Temple's bound by hand for the lowest Pᵉ level of charges −1, −1, +3 with masses 4, 1, 20

Particles 1, 2 and 3 have charges −1, −1, +3 and masses 4, 1, 20, and move in continuous space. With ħ = 1,
H = p₁²/8 + p₂²/2 + p₃²/40 − 3/r₁ − 3/r₂ + 1/r₁₂,
where r₁ and r₂ are measured from particle 3 and p₃ = −p₁ − p₂.
The Pᵉ sector has L = 1 and even parity. It has no s orbitals, so its continuum starts at E∞ = −3.75, the 2p energy of the pair (1, 3), whose reduced mass is 10/3. Enclose its lowest level E₁ with a single exponential, relative to the binding energy B = E∞ − E₁.

Bounds are rounded outwards (lower ones down, upper ones up). Gaps and the final percentages come from the printed numbers.

Removing the recoil. Particle 3's kinetic energy and a share of particle 1's attraction form a hydrogenic problem, with no s wave in this sector, so p₃²/40 − 0.5/r₁ ≥ −20 × 0.5²/8. That leaves an atom with a fixed centre:
H ≥ H′ = p₁²/8 + p₂²/2 − 2.5/r₁ − 3/r₂ + 1/r₁₂ − 0.625

The next level. Removing the positive term 1/r₁₂ lowers the first levels to −4.875 (2p2p), −4.25 (2p3p), −4.0312… (2p4p) and −3.93 (2p5p). On 2p2p, 2p3p and 2p4p, r₁₂ has the matrix D ≈ [1.7523, −0.56985, −0.23564; −0.56985, 4.2054, −1.2423; −0.23564, −1.2423, 7.6887], and by Cauchy–Schwarz 1/r₁₂ is at least the operator that is D⁻¹ on them and 0 elsewhere (Bazley's projection). Adding D⁻¹ to their energies gives [−4.2700, 0.0918, 0.0334; 0.0918, −3.9863, 0.0454; 0.0334, 0.0454, −3.8928], with eigenvalues −4.2980, −3.9883 and −3.8628. 2p5p and the higher states stay put, so, rounding down, E₂ ≥ −3.989. With no level in between, (H − E₁)(H + 3.989) ≥ 0, which is Temple's E₁ ≥ ⟨H⟩ − σ²/(−3.989 − ⟨H⟩) for a state with ⟨H⟩ < −3.989 and variance σ².

An uncorrelated function. Take φ = A exp(−5r₁ − r₂), with wⱼ = xⱼ + iyⱼ, A = w₁z₂ − z₁w₂ and θᵢ the angle at particle i:
Hφ/φ = −4.275 − 0.9/r₂ + 1/r₁₂ − 0.25 cos θ₃.
Here ⟨1/r₂⟩ = 0.5, ⟨1/r₁₂⟩ = 7505/15552 and ⟨cos θ₃⟩ = 0, so ⟨H⟩ ≈ −4.27500 − 0.45000 + 0.48257 = −4.24243, which rounds up to −4.2424. Also ⟨1/r₁₂²⟩ = 23075/82944 + (15625/995328) ln(5) ≈ 0.30347, ⟨1/r₂²⟩ = 1/3, ⟨1/(r₂r₁₂)⟩ = 535/1728, ⟨cos² θ₃⟩ = 0.2 and ⟨cos θ₃/r₁₂⟩ = 425/15552. The covariances of 1/r₂, 1/r₁₂ and cos θ₃ are
[0.08333, 0.06832, 0; 0.06832, 0.07059, 0.02733; 0, 0.02733, 0.2000].
Weighted by the coefficients in Hφ/φ, the diagonal gives 0.06750 + 0.07059 + 0.01250 and the cross terms −0.13664, so σ² ≈ 0.01395. Subtracting 0.01395/0.2534 gives −4.2975 ≤ E₁ ≤ −4.2424.

For scale, a separate calculation with 91 Hylleraas terms gives −4.244703 ≤ E₁ ≤ −4.244674, whose upper end gives B ≈ 0.495. These are several choices of exp(−αr₁ − βr₂ + γr₁₂), some tuned on a coarse grid:
choice | α, β, γ | E₁ ≤ | σ² | E₁ ≥ | gap/B
hydrogenic | 5, 10/7, 0 | −4.1532 | 0.1188 | −4.877 | 1.5
tuned for ⟨H⟩ at γ = 0 | 5, 1, 0 | −4.2424 | 0.01395 | −4.2975 | 0.11
tuned for Temple at γ = 0 | 5, 1, 0 | −4.2424 | 0.01395 | −4.2975 | 0.11
tuned for ⟨H⟩ | 5, 1, 0 | −4.2424 | 0.01395 | −4.2975 | 0.11
tuned for Temple | 5, 1, 0 | −4.2424 | 0.01395 | −4.2975 | 0.11
exact cusps | 5, 10/7, 0.4 | −4.2062 | 0.136 | −4.833 | 1.3

One more term, ψ = (1 + t f) A exp(−5r₁ − r₂), with t chosen for the lower bound:
f | t | E₁ ≤ | σ² | E₁ ≥ | gap/B
r₁₂² | −0.0091 | −4.24138 | 0.0126 | −4.2914 | 0.10
r₁r₂ cos θ₃ | 0.031 | −4.2434 | 0.00999 | −4.2827 | 0.079
r₂² | 0.05 | −4.2252 | 0.014435 | −4.2864 | 0.12
The table leaves out f = r₁₂, (r₁ − r₂)², r₁r₂, r₁, r₂ and (r₁₂ − r₂), each of which removes under 3% of the lower bound's error. For f = r₁r₂ cos θ₃, in Lehmann's form, E₁ ≥ −3.989 + ‖(H + 3.989)ψ‖²/⟨ψ|H + 3.989|ψ⟩ ≈ −3.989 − (0.078173 − 0.22248t + 3.6253t²)/(0.25343 + 0.072461t − 1.1699t²), which at t = 0.031 is at least −4.2827.

Measured from −4.244674, that function's upper bound is 0.26% of B higher and its lower bound 7.7% lower, against 130% without repulsion. Bazley's small matrix itself gives E₁ ≥ −4.299, which is 11% lower.